The 5dδ level of ClNa²⁷⁺ at R = 0.6 bohr

An electron in ℝ³ has H = −½Δ − 17/r_A − 11/r_B in atomic units, with A and B fixed 0.6 apart. In ξ = (r_A+r_B)/0.6 and η = (r_B−r_A)/0.6, 5dδ has axial angular momentum m = 2, 2 nodes in ξ and no node in η. We enclose the 5dδ eigenvalue E.

Bounds are rounded outwards (lower ones down, upper ones up). Gaps and percentages come from the printed numbers, unless stated otherwise.

At R = 0 the level is the 5d state of charge 28, at −392/25. At large R, 5dδ becomes A's n = 5 parabolic state with n₁ = 2, n₂ = 0, at −289/50.

With E = −(50/9)p², 2r_Ar_B(H−E) splits into
X = −∂(ξ²−1)∂ + 4/(ξ²−1) + p²(ξ²−1) − 16.8ξ on ξ > 1 and Y = −∂(1−η²)∂ + 4/(1−η²) + p²(1−η²) − 3.6η on |η| < 1.
Let α be X's third eigenvalue, and β Y's lowest. Both grow with p, and they cancel at the p of 5dδ. So any p and λ with α ≥ λ ≥ −β prove E ≥ −(50/9)p², and the reverse inequalities prove the reverse.

For a lower bound take p = 1.535 and λ = −7.5, and put ν = 16.8/2p = 1680/307 and x = 3.07(ξ−1). Expand in Laguerre functions, f = x e^(−x/2) Σ cₖLₖ⁽²⁾(x), whose squared norms go as the binomials C(k+2,2). X is the diagonal 6.14(k+3/2) − ν(ν−1) − 16.8, plus D†D with D = x d/dx + x/2 − 1373/307, minus 6.14/(x+6.14). D†D is a sum of squares that link neighbouring k. The last term is −1 plus more squares, since f²x/(x+6.14) is the minimum of (f−d)² + xd²/6.14 over a second series d with coefficients dₖ. Dropping the squares that reach k ≥ 5 can only lower X + 7.5. It leaves a diagonal tail ≥ 5.13 and this form, exact in the proof and rounded here:
−25.56c₀² − 58.27c₁² − 79.70c₂² − 71.44c₃² − 15.06c₄² + (3.472c₀ + 3c₁)² + 3(2.472c₁ + 4c₂)² + 6(1.472c₂ + 5c₃)² + 10(0.4723c₃ + 6c₄)² + (c₀ − d₀)² + 3(c₁ − d₁)² + 6(c₂ − d₂)² + 10(c₃ − d₃)² + 15(c₄ − d₄)² + 0.4886(d₀ − d₁)² + 1.954(d₁ − d₂)² + 4.886(d₂ − d₃)² + 9.772(d₃ − d₄)².
Gaussian elimination, here and below on the exact form, gives the pivots 1.49 (d₀), −13.2 (c₀), 5.29 (d₁), −21.7 (c₁), 12.2 (d₂), 23.1 (c₂), 22.3 (d₃), 5.39 (c₃), 19.9 (d₄), 209 (c₄). Each negative one counts an eigenvalue under λ, and with 2 negative pivots, α ≥ −7.5.

On series Σ (2l+1)uₗPₗ⁽²⁾(η) of associated Legendre functions, Y − 7.5 has the form Σ C(l+2,4)[(2l+1)(l²+l−11.1)uₗ² + 3.6(l+3)(uₗ−uₗ₊₁)² + 2.356225(l+3)(l+4)(uₗ−uₗ₊₂)²/(2l+3)]. Dropping the squares that reach l ≥ 6 leaves a tail ≥ 30.9 and this symmetric 4×4 band matrix:
l | diagonal | to l+1 | to l+2 | pivot
2 | 2.598 | −18 | −10.10 | 2.60
3 | 212.5 | −108 | −54.98 | 87.8
4 | 1698 | −378 | – | 1298
5 | 7709 | – | – | 7490
With no negative pivot, β ≥ 7.5 and E ≥ −(50/9)(1.535)² ≥ −13.10.

For an upper bound keep every square, but set the coefficients with k ≥ 5 or l ≥ 6 to zero, which can only raise α and β. At p = 1.525, λ = −7.7 and ν = 336/61, X + 7.7 gives
−25.78c₀² − 59.05c₁² − 81.49c₂² − 74.82c₃² − 20.73c₄² + (3.508c₀ + 3c₁)² + 3(2.508c₁ + 4c₂)² + 6(1.508c₂ + 5c₃)² + 10(0.5082c₃ + 6c₄)² + 15(−0.4918c₄)² + (c₀ − d₀)² + 3(c₁ − d₁)² + 6(c₂ − d₂)² + 10(c₃ − d₃)² + 15(c₄ − d₄)² + 0.4918(d₀ − d₁)² + 1.967(d₁ − d₂)² + 4.918(d₂ − d₃)² + 9.836(d₃ − d₄)² + 17.21d₄²,
with pivots 1.49 (d₀), −13.1 (c₀), 5.31 (d₁), −21.8 (c₁), 12.2 (d₂), 23.0 (c₂), 22.4 (d₃), −2.01 (c₃), 39.2 (d₄), 777 (c₄), so α < −7.7. Y − 7.7 gives Σ C(l+2,4)[(2l+1)(l²+l−11.3)uₗ² + 3.6(l+3)(uₗ−uₗ₊₁)² + 2.325625(l+3)(l+4)(uₗ−uₗ₊₂)²/(2l+3)], which is about −0.41 at (u₂, u₃, u₄, u₅) = (9, 1, 0, 0). So β < 7.7 and E < −12.92.

Keeping N Laguerre and L Legendre terms, and tuning p, gives these bounds on E. The spreads are the distances between the two bounds on α, and on β, at the true p.
N | L | α spread | β spread | lower | upper | gap/(−E) | time
0 | 0 | – | – | −22.9 | none | – | 6 ms
4 | 2 | 1 | 2 | −14.2 | −12.9 | 10% | 8 ms
5 | 4 | 0.0006 | 0.005 | −12.9903 | −12.9877 | 0.020% | 7 ms
6 | 6 | 3×10⁻⁵ | 2×10⁻⁶ | −12.987924 | −12.987909 | 0.00012% | 7 ms
8 | 6 | 2×10⁻⁷ | 2×10⁻⁶ | −12.98791833 | −12.98791741 | 7.1×10⁻⁶% | 7 ms
The first row, with no squares, solves 14p + 8.4/p − 70.56/p² = 15.4. With long cuts but one whole group of squares omitted, the bound is −18.5 without D†D (42% too low), −14.6 without 3.6(1−η) (12% too low), −14.1 without p²(1−η²) (8.6% too low) and −13.17 without the differences of the dₖ (1.4% too low).

Uncertified, the eigenfunctions of X and Y for 5dδ have ⟨ξ⟩ = 2.945, ⟨ξ²⟩ = 12.12, ⟨η⟩ = 0.187 and ⟨η²⟩ = 0.173. So ⟨1/r_A⟩ = (10/3)(2.945 + 0.187)/(12.12 − 0.173) = 0.874, ⟨1/r_B⟩ = (10/3)(2.945 − 0.187)/(12.12 − 0.173) = 0.770. Their unrounded values give ⟨−½Δ⟩ = 10.3 and, by the virial theorem, dE/dR = 4.4.

Changing the number of η nodes from 0, cuts that reach a gap of 0.01% before rounding give:
level | ξ, η nodes | p | N | L | E
5dδ | 2, 0 | 1.5 | 5 | 5 | [−12.989, −12.987]
6fδ | 2, 1 | 1.4 | 5 | 5 | [−10.510, −10.508]
7gδ | 2, 2 | 1.2 | 7 | 6 | [−8.1032, −8.1029]
8hδ | 2, 3 | 1.1 | 9 | 7 | [−6.2156, −6.2155]
9iδ | 2, 4 | 0.94 | 11 | 8 | [−4.8878, −4.8877]